Choosing moments to bound the energy of a nine-site piece of the triangular lattice in the Hubbard model

The sites, with one orbital each, lie on a triangular grid:

   1   2
 3       4   5
   6   7   8
         9

The 12 nearest-neighbour bonds are 1–2, 4–5, 6–7–8–9, 1–3, 2–4, 3–6, 4–7, 4–8, 5–8 and 7–9. The Hamiltonian is H = −t Σ hᵢⱼ + Σ εᵢnᵢ + U Σ nᵢ↑nᵢ↓, where hᵢⱼ = Σσ (c†ᵢσ cⱼσ + h.c.) hops along a bond. Here t = 1 and U = 4, so energies are in units of t. The site energy εᵢ is −2 on sites 4 and 7, and 0 elsewhere.

E₀ is the lowest energy of this finite lattice model with five electrons. Which of 12 families of constraints raise a lower bound on it most cheaply?

Bounds are rounded outwards (lower ones down, upper ones up). Unless stated otherwise, gaps and percentages come from the printed numbers.

The one-electron levels are −4.282, −2.061, −1.602, −0.453, −0.396, 0.694, 0.888, 1.449 and 1.764, so five free electrons leave an open shell, with one in the orbital at −1.602, at a total of −14.29. With the interaction, the best determinant found gives E₀ ≤ −11.0700, and a Lanczos vector of spin 1/2 over 3024 determinants gives E₀ ≤ −11.7399. Their difference, 0.6699, serves as the correlation energy.

A ground state chosen with total Sᶻ = ½ makes the matrix ⟨A†B⟩ positive semidefinite for A, B in any list of operators, and has ⟨A†(Σnᵢ − 5)⟩ = ⟨A†(Sᶻ − ½)⟩ = 0, so the least ⟨H⟩ under these conditions is a lower bound. The first list has 1, cᵢσ, nᵢ, nᵢ↑nᵢ↓, cᵢ↑cᵢ↓, the spins Sᵢ and their adjoints. Operators that lead to an impossible sector are set to annihilate the state. Averaging over the symmetry (1↔3, 2↔6, 4↔7, 5↔9) leaves 263 unknown moments, and the bound is −13.9507. No state has the optimal moments found. They make site 4 empty, single and double with probabilities p₀ = 0.000, p₁ = 1.000 and p₂ = 0.000, for which Cauchy–Schwarz limits √(⟨h₂₄⟩² + ⟨h₄₅⟩² + ⟨h₄₇⟩² + ⟨h₄₈⟩²) to √(8p₁)(√p₀ + √p₂) = 0.00, yet they have √(0.986² + 1.082² + 0.430² + 0.976²) = 1.81.

At site 4 the equations of motion are
  [c₄↑, H] = −2c₄↑ − c₂↑ − c₅↑ − c₇↑ − c₈↑ + 4n₄↓c₄↑,
  [n₄↓c₄↑, H] = 2n₄↓c₄↑ − (n₄↓c₂↑ − S⁻₄c₂↓ + c†₂↓c₄↑c₄↓) − (n₄↓c₅↑ − S⁻₄c₅↓ + c†₅↓c₄↑c₄↓) − (n₄↓c₇↑ − S⁻₄c₇↓ + c†₇↓c₄↑c₄↓) − (n₄↓c₈↑ − S⁻₄c₈↓ + c†₈↓c₄↑c₄↓).
They suggest some of these 12 candidates, each taken together with adjoints, spin-rotated images and i ↔ j:
- Hubbard operators: nᵢ↓cᵢ↑ on the 9 sites
- bond hops: c†ᵢσ cⱼσ′ on the 12 bonds
- bond pairs: cᵢσ cⱼσ′ on the 12 bonds
- spin-dressed electrons: Sᶻᵢcⱼ↑ + S⁻ᵢcⱼ↓ on the 12 bonds
- charge-dressed electrons: nᵢcⱼ↑ on the 12 bonds
- pair-dressed holes: c†ⱼ↓cᵢ↑cᵢ↓ on the 12 bonds
- assisted hops: Σσ (nᵢ,−σ − ½)c†ᵢσ cⱼσ on the 12 bonds
- distant spin dressings: Sᶻᵢcₖ↑ + S⁻ᵢcₖ↓ on the 13 pairs i, k two bonds apart
- distant pair dressings: c†ₖ↓cᵢ↑cᵢ↓ on the 13 pairs i, k two bonds apart
- two-site density matrices: ρ ⪰ 0 on the 12 bonds
- three-site density matrices: ρ ⪰ 0 on the 18 connected triples
- stationarity conditions: ⟨[H, A†B]⟩ = 0, true of any eigenstate, for A and B of the form cᵢ↑ or nᵢ↓cᵢ↑

Each round tries every candidate left. The table gives the share of the remaining gap that it closes, and in brackets the moments that it adds. Of those that close at least 2% and a third of the round's largest share, the best per added moment is kept. A row ends when its family is kept, and too large means over 3500 moments. We stop after six rounds. Figures for sets whose bounds aren't printed use unrounded values.

candidate | round 1 | round 2 | round 3 | round 4 | round 5 | round 6
Hubbard operators | 68% (112) | 61% (74)
bond hops | 62% (696) | 52% (672) | 24% (672) | 6% (580) | 7% (496) | too large
bond pairs | 21% (317) | 18% (293) | 9% (293) | 0.2% (256) | 0% (256) | too large
spin-dressed electrons | <0.1% (484) | 24% (446) | 63% (605)
charge-dressed electrons | 29% (451) | 29% (413) | 32% (563) | 21% (914) | 19% (1288) | too large
pair-dressed holes | 38% (420) | 34% (396) | 16% (564) | 21% (930) | 21% (1306) | too large
assisted hops | 35% (586) | 26% (548) | 23% (541) | 0.4% (523) | 1% (487) | too large
distant spin dressings | 0% (548) | 0.4% (548) | 24% (678) | 28% (1210)
distant pair dressings | 2% (479) | 3% (479) | 9% (635) | 8% (1112) | too large | too large
two-site density matrices | 26% (38)
three-site density matrices | 64% (1590) | 50% (1552) | 37% (1512) | 29% (1261) | 28% (1156)
stationarity conditions | 0% (136) | 1% (126) | 13% (101) | 3% (101) | 2% (101) | 7% (68)

round | added | moments | largest block | seconds for the kept set | E₀ ≥ | gap/correlation energy
1 | two-site density matrices | 301 | 14 | 0.1 | −13.3677 | 243%
2 | Hubbard operators | 375 | 14 | 0.1 | −12.3737 | 95%
3 | spin-dressed electrons | 980 | 22 | 1.0 | −11.9741 | 35%
4 | distant spin dressings | 2190 | 35 | 6.6 | −11.9080 | 25%
5 | three-site density matrices | 3346 | 35 | 27 | −11.8613 | 18%
6 | stationarity conditions | 3414 | 35 | 31 | −11.8526 | 17%

The spin-dressed electrons work together with the two-site density matrices: they raise the bound by under 0.001 in round 1, but by 0.392 in round 2. Once the Hubbard operators are in, the gain from bond hops falls from 0.842 to 0.154. Leaving one family out of the final set multiplies its gap by 1.00 (two-site density matrices), 3.8 (Hubbard operators), 2.4 (spin-dressed electrons), 1.33 (distant spin dressings), 1.46 (three-site density matrices) and 1.08 (stationarity conditions).

Here are some uncertified moments of the optima found, beside the symmetry-averaged trial state's. Some spin correlations are left out.

moment | round 1 | round 2 | round 6 | trial state
⟨n₁⟩ | 0.546 | 0.552 | 0.497 | 0.449
⟨n₂⟩ | 0.537 | 0.502 | 0.490 | 0.477
⟨n₄⟩ | 0.862 | 0.874 | 0.907 | 0.939
⟨n₅⟩ | 0.305 | 0.328 | 0.369 | 0.406
⟨n₈⟩ | 0.500 | 0.487 | 0.474 | 0.457
⟨n₁↑n₁↓⟩ | 0.0002 | 0.003 | 0.009 | 0.002
⟨n₂↑n₂↓⟩ | 0.002 | 0.005 | 0.012 | 0.014
⟨n₄↑n₄↓⟩ | 0.027 | 0.079 | 0.117 | 0.138
⟨n₅↑n₅↓⟩ | 0.001 | 0.004 | 0.009 | 0.012
⟨n₈↑n₈↓⟩ | 0.007 | 0.017 | 0.024 | 0.025
⟨h₁₂⟩ | 0.950 | 0.871 | 0.775 | 0.687
⟨h₁₃⟩ | 0.922 | 0.882 | 0.761 | 0.640
⟨h₂₄⟩ | 0.874 | 0.808 | 0.863 | 0.925
⟨h₄₅⟩ | 0.871 | 0.911 | 1.006 | 1.108
⟨h₄₇⟩ | 0.726 | 0.564 | 0.434 | 0.339
⟨S₁·S₂⟩ | – | – | −0.036 | −0.014
⟨S₁·S₃⟩ | – | – | −0.038 | 0.022
⟨S₂·S₄⟩ | – | – | −0.114 | −0.135
⟨S₄·S₅⟩ | – | – | −0.141 | −0.187

The mean occupations per one-electron orbital, each rounded on its own, are:

level | round 1 | round 2 | round 6 | trial state
−4.282 | 1.981 | 1.902 | 1.887 | 1.885
−2.061 | 1.147 | 1.226 | 1.470 | 1.738
−1.602 | 1.727 | 1.483 | 1.275 | 0.991
−0.453 | 0.068 | 0.178 | 0.131 | 0.106
−0.396 | 0.044 | 0.174 | 0.100 | 0.100
0.694 | 0.027 | 0.028 | 0.077 | 0.116
0.888 | 0.004 | 0.007 | 0.033 | 0.037
1.449 | 0.001 | 0.0004 | 0.010 | 0.010
1.764 | 0.002 | 0.003 | 0.016 | 0.016

With the multipliers checked in interval arithmetic, the families kept give −11.8526 ≤ E₀ ≤ −11.7399. For other values of U, here is the bracket with the first list and Hubbard operators, and the share of it that one more family closes. Families that would need 1800 moments or more in the original model are left out.

U | −8 | −2 | 1 | 2 | 8 | 16
E₀ ≤ | −27.012 | −16.739 | −13.386 | −12.685 | −10.807 | −10.137
E₀ ≥ | −27.601 | −16.903 | −13.452 | −12.960 | −11.949 | −11.601
bond hops | 51% | 42% | 11% | 24% | 26% | 27%
bond pairs | 0% | 0% | 0% | 0% | 0% | 0%
spin-dressed electrons | 54% | 57% | 70% | 71% | 61% | 62%
charge-dressed electrons | 72% | 64% | 50% | 41% | 35% | 37%
pair-dressed holes | 48% | 47% | 37% | 29% | 11% | 6%
assisted hops | 19% | <0.1% | 1% | 8% | 31% | 44%
distant spin dressings | 17% | 26% | 41% | 41% | 22% | 16%
distant pair dressings | 15% | 24% | 25% | 22% | 6% | 3%
two-site density matrices | 56% | 38% | 11% | 13% | 7% | 5%
stationarity conditions | 10% | 10% | 13% | 14% | 14% | 15%